A ring of 19 squares around 1/2 of a flux quantum

· A B · · ·
· C D E F ·
G H ○ ○ I ·
J K ○ ○ L ·
M N O P Q R
· · · · S ·

A flux f = 1/2 threads the hole ○, and the lettered unit squares are field-free, with Neumann walls. Bound the lowest eigenvalue λ₁ of the continuum magnetic Laplacian.

Bounds, including those on the difference between two levels, are rounded outwards (lower ones down, upper ones up). Gaps and that difference come from the printed bounds.

For an upper bound, let ψ have constant modulus, and let its phase change only across the strips from the hole to the outside: E, I, L, O and P of length 1; BD, GH and JK of length 2. They add like resistors, to Σ1/length = 13/2, so λ₁ ≤ π²/(19×13/2) ≤ 0.0800.

From below, split ψ into its means on the squares and a remainder, which costs at least π². That gives 1/λ₁ ≤ 1/a + 1/π², where a is the lowest level of the squares' graph Laplacian, with the phase π on NO. Less 0.0383, that matrix has these Gaussian pivots:

square | neighbours | diagonal | pivot
A | B C | 1.9617 | 1.962
B | A D | 1.9617 | 1.452
C | A D H | 2.9617 | 2.273
D | B C E | 2.9617 | 1.470
E | D F | 1.9617 | 1.281
F | E I | 1.9617 | 1.181
G | H J | 1.9617 | 1.962
H | C G K | 2.9617 | 1.560
I | F L | 1.9617 | 1.069
J | G K M | 2.9617 | 2.278
K | H J N | 2.9617 | 1.504
L | I Q | 1.9617 | 0.995
M | J N | 1.9617 | 1.279
N | K M O | 2.9617 | 0.728
O | N P | 1.9617 | 0.588
P | O Q | 1.9617 | 0.260
Q | L P R S | 3.9617 | 2.084
R | Q | 0.9617 | 0.482
S | Q | 0.9617 | 0.0042

All 19 are positive, so a > 0.0383 and λ₁ ≥ 0.0381. On Crouzeix–Raviart triangles of diameter h:

h | edges | Liu's bound | linear Ritz | gap/Ritz | time
1 | 130 | 0.0419 | 0.0512 | 18% | 10 ms
1/2 | 488 | 0.0442 | 0.0480 | 7.9% | 30 ms
1/4 | 1888 | 0.0452 | 0.0468 | 3.4% | 50 ms
1/8 | 7424 | 0.04569 | 0.04628 | 1.3% | 0.3 s

Given Liu's bound on a higher level, Lehmann–Goerisch with quartic elements encloses two.

f | graph bound | given | λ₁ | λ₂ | strips' bound
1/10 | 0.00186 | λ₃ ≥ 0.264 | 0.002238 to 0.002239 | 0.1594 to 0.1595 | 2π²/6175 ≤ 0.00320
1/5 | 0.00743 | λ₃ ≥ 0.29 | 0.008901 to 0.008902 | 0.1337 to 0.1338 | 8π²/6175 ≤ 0.0128
3/10 | 0.0164 | λ₃ ≥ 0.317 | 0.01979 to 0.01980 | 0.1064 to 0.1065 | 18π²/6175 ≤ 0.0288
2/5 | 0.0285 | λ₃ ≥ 0.337 | 0.03425 to 0.03426 | 0.08143 to 0.08144 | 32π²/6175 ≤ 0.0512
9/20 | 0.0347 | λ₃ ≥ 0.343 | 0.04180 to 0.04181 | 0.07117 to 0.07118 | 81π²/12350 ≤ 0.0648
1/2 | 0.0381 | λ₃ ≥ 0.345 | 0.04597 to 0.04598 | 0.06609 to 0.06611 | 2π²/247 ≤ 0.0800

At f = 1/2 they avoid crossing by 0.0201 to 0.0202, and the lower quartic state has these probabilities, in percent and uncertified:

  · 7.6 6.9   ·   ·   ·
  · 7.9 6.1 3.3 1.3   ·
9.4 8.8   ○   ○ 0.3   ·
9.4 8.8   ○   ○ 0.3   ·
9.1 8.0 5.6 2.9 1.4 1.2
  ·   ·   ·   · 1.7   ·